Temple–Kato bounds from the top down for a linear rotor in an axial field

(a) A linear rotor has H = L² + V with V = (1/4) cos θ − (1/4) cos²θ, in units of its rotational constant. E₀ < E₁ < … are its levels among functions of θ alone. Starting from a crude lower bound on E₂, enclose E₁ and then E₀.
(b) As in (a), with V = (1/4) cos θ − (1/2) cos²θ.
(c) As in (a), with V = (1/4) cos θ − 4 cos²θ.

Bounds are rounded outwards (lower ones down, upper ones up), and energy variances are rounded up. Gaps and percentages come from the rounded numbers as printed.

(a) Here ∇²ψ = ψ″ + ψ′ cot θ, with weight sin θ. With c = cos θ ∈ [−1, 1], V = c/4 − c²/4.

Without V, level n is n(n + 1). Since
  V + 1/2 = −c²/4 + c/4 + 1/2 = (c + 1)(1/2 − c/4) ≥ 0
min–max gives E₂ ≥ 6 − 1/2 = 11/2.

Write η for a state's mean energy and σ² for its variance. For χ = 1/16 + c − c²/16, (H − 2)χ = c⁴/64 − 17c³/64 − c²/64 + c/64. Averaging over the normalized measure, ⟨cⁿ⁺²⟩/⟨cⁿ⟩ = (n + 1)/(n + 3) and odd moments vanish, so ⟨c²⟩ = 1/3, ⟨c⁴⟩ = 1/5, ⟨c⁶⟩ = 1/7 and ⟨c⁸⟩ = 1/9. Then
  ‖χ‖² = ⟨c⁴/256 − c³/8 + 127c²/128 + c/8 + 1/256⟩ = 1/1280 + 127/384 + 1/256 = 161/480
  (χ, (H − 2)χ) = ⟨−c⁶/1024 + 33c⁵/1024 − 135c⁴/512 − 17c³/512 + 15c²/1024 + c/1024⟩ = −1/7168 − 27/512 + 5/1024 = −43/896
  ‖(H − 2)χ‖² = ⟨c⁸/4096 − 17c⁷/2048 + 287c⁶/4096 + 9c⁵/1024 − 33c⁴/4096 − c³/2048 + c²/4096⟩ = 1/36864 + 41/4096 − 33/20480 + 1/12288 = 49/5760
so η₁ = 2 + (−43/896)/(161/480) = 8371/4508 and σ₁² = (49/5760)/(161/480) − (645/4508)² < 0.0049. As (H − E₁)(H − 11/2) ≥ 0, E₁ ≥ 8371/4508 − 0.0049/(11/2 − 8371/4508) > 1.8555.

Now E₁ ≥ 9/5 serves in Temple's inequality for the lowest level. For ψ = 1 − c/6, Hψ = c³/24 − 7c²/24 − c/12. With the same moments,
  ‖ψ‖² = ⟨c²/36 − c/3 + 1⟩ = 1/108 + 1 = 109/108
  (ψ, Hψ) = ⟨−c⁴/144 + 13c³/144 − 5c²/18 − c/12⟩ = −1/720 − 5/54 = −203/2160
  ‖Hψ‖² = ⟨c⁶/576 − 7c⁵/288 + 5c⁴/64 + 7c³/144 + c²/144⟩ = 1/4032 + 1/64 + 1/432 = 55/3024
so η = (−203/2160)/(109/108) = −203/2180 and σ² = (55/3024)/(109/108) − (203/2180)² < 0.00935. Thus E₀ ≥ −203/2180 − 0.00935/(9/5 + 203/2180) > −0.0981.

Since E₀ ≤ −203/2180, also (H + 203/2180)(H − E₁) ≥ 0, and χ gives Kato's E₁ ≤ 8371/4508 + 0.0049/(8371/4508 + 203/2180) < 1.8595.

So −0.0981 ≤ E₀ ≤ −0.0931, a gap of 1.2% of the zero-point energy (0.405). Numerically (uncertified) E₀ ≈ −0.09524. On the same scale the lower bound misses it by 0.71%, and the upper by 0.53%. The interval 1.8555 ≤ E₁ ≤ 1.8595, around the numerical 1.85646, is 0.20% of the numerical spacing.

(b) With c = cos θ ∈ [−1, 1], V = c/4 − c²/2.

Without V, level n is n(n + 1). Since
  V + 3/4 = −c²/2 + c/4 + 3/4 = (c + 1)(3/4 − c/2) ≥ 0
min–max gives E₂ ≥ 6 − 3/4 = 21/4.

For χ = 1/10 + c − c²/10, (H − 2)χ = c⁴/20 − 21c³/40 − c²/5 + c/40. Averaging over the normalized measure, ⟨cⁿ⁺²⟩/⟨cⁿ⟩ = (n + 1)/(n + 3) and odd moments vanish, so ⟨c²⟩ = 1/3, ⟨c⁴⟩ = 1/5, ⟨c⁶⟩ = 1/7 and ⟨c⁸⟩ = 1/9. Then
  ‖χ‖² = ⟨c⁴/100 − c³/5 + 49c²/50 + c/5 + 1/100⟩ = 1/500 + 49/150 + 1/100 = 127/375
  (χ, (H − 2)χ) = ⟨−c⁶/200 + 41c⁵/400 − c⁴/2 − 51c³/200 + c²/200 + c/400⟩ = −1/1400 − 1/10 + 1/600 = −52/525
  ‖(H − 2)χ‖² = ⟨c⁸/400 − 21c⁷/400 + 409c⁶/1600 + 17c⁵/80 + 11c⁴/800 − c³/100 + c²/1600⟩ = 1/3600 + 409/11200 + 11/4000 + 1/4800 = 5009/126000
so η₁ = 2 + (−52/525)/(127/375) = 1518/889 and σ₁² = (5009/126000)/(127/375) − (260/889)² < 0.0319. As (H − E₁)(H − 21/4) ≥ 0, E₁ ≥ 1518/889 − 0.0319/(21/4 − 1518/889) > 1.6985.

Now E₁ ≥ 5/3 serves in Temple's inequality for the lowest level. For ψ = 1, Hψ = c/4 − c²/2. With the same moments,
  (ψ, Hψ) = ⟨−c²/2 + c/4⟩ = −1/6
  ‖Hψ‖² = ⟨c⁴/4 − c³/4 + c²/16⟩ = 1/20 + 1/48 = 17/240
so η = −1/6 and σ² = 17/240 − (1/6)² = 31/720. Thus E₀ ≥ −1/6 − (31/720)/(5/3 + 1/6) = −251/1320 > −0.1902.

Since E₀ ≤ −1/6, also (H + 1/6)(H − E₁) ≥ 0, and χ gives Kato's E₁ ≤ 1518/889 + 0.0319/(1518/889 + 1/6) < 1.7246.

So −0.1902 ≤ E₀ ≤ −0.1666, a gap of 4.2% of the zero-point energy (0.568). Numerically (uncertified) E₀ ≈ −0.18203. On the same scale the lower bound misses it by 1.4%, and the upper by 2.7%. The interval 1.6985 ≤ E₁ ≤ 1.7246, around the numerical 1.70590, is 1.4% of the numerical spacing.

(c) With c = cos θ ∈ [−1, 1], V = c/4 − 4c².

Without V, level n is n(n + 1). Since
  V + 17/4 = −4c² + c/4 + 17/4 = (c + 1)(17/4 − 4c) ≥ 0
min–max gives E₂ ≥ 6 − 17/4 = 7/4.

For χ = c, Hχ = −4c³ + c²/4 + 2c. Averaging over the normalized measure, ⟨cⁿ⁺²⟩/⟨cⁿ⟩ = (n + 1)/(n + 3) and odd moments vanish, so ⟨c²⟩ = 1/3, ⟨c⁴⟩ = 1/5 and ⟨c⁶⟩ = 1/7. Then
  ‖χ‖² = ⟨c²⟩ = 1/3
  (χ, Hχ) = ⟨−4c⁴ + c³/4 + 2c²⟩ = −4/5 + 2/3 = −2/15
  ‖Hχ‖² = ⟨16c⁶ − 2c⁵ − 255c⁴/16 + c³ + 4c²⟩ = 16/7 − 51/16 + 4/3 = 145/336
so η₁ = (−2/15)/(1/3) = −2/5 and σ₁² = (145/336)/(1/3) − (2/5)² = 3177/2800. As (H − E₁)(H − 7/4) ≥ 0, E₁ ≥ −2/5 − (3177/2800)/(7/4 + 2/5) = −1117/1204 > −0.928.

Now E₁ ≥ −15/16 serves in Temple's inequality for the lowest level. For ψ = 1 + c², (H + 2)ψ = −4c⁴ + c³/4 + 4c² + c/4. With ⟨c⁸⟩ = 1/9 as well,
  ‖ψ‖² = ⟨c⁴ + 2c² + 1⟩ = 1/5 + 2/3 + 1 = 28/15
  (ψ, (H + 2)ψ) = ⟨−4c⁶ + c⁵/4 + c³/2 + 4c² + c/4⟩ = −4/7 + 4/3 = 16/21
  ‖(H + 2)ψ‖² = ⟨16c⁸ − 2c⁷ − 511c⁶/16 + 129c⁴/8 + 2c³ + c²/16⟩ = 16/9 − 73/16 + 129/40 + 1/48 = 83/180
so η = −2 + (16/21)/(28/15) = −78/49 and σ² = (83/180)/(28/15) − (20/49)² < 0.0805. Thus E₀ ≥ −78/49 − 0.0805/(−15/16 + 78/49) > −1.715.

Since E₀ ≤ −78/49, also (H + 78/49)(H − E₁) ≥ 0, and χ gives Kato's E₁ ≤ −2/5 + (3177/2800)/(−2/5 + 78/49) = 2579/4672 < 0.553.

So −1.715 ≤ E₀ ≤ −1.591, a gap of 4.7% of the zero-point energy (2.63). Numerically (uncertified) E₀ ≈ −1.6207. On the same scale the lower bound misses it by 3.6%, and the upper by 1.1%. The interval −0.928 ≤ E₁ ≤ 0.553, around the numerical −0.4816, is 130% of the numerical spacing.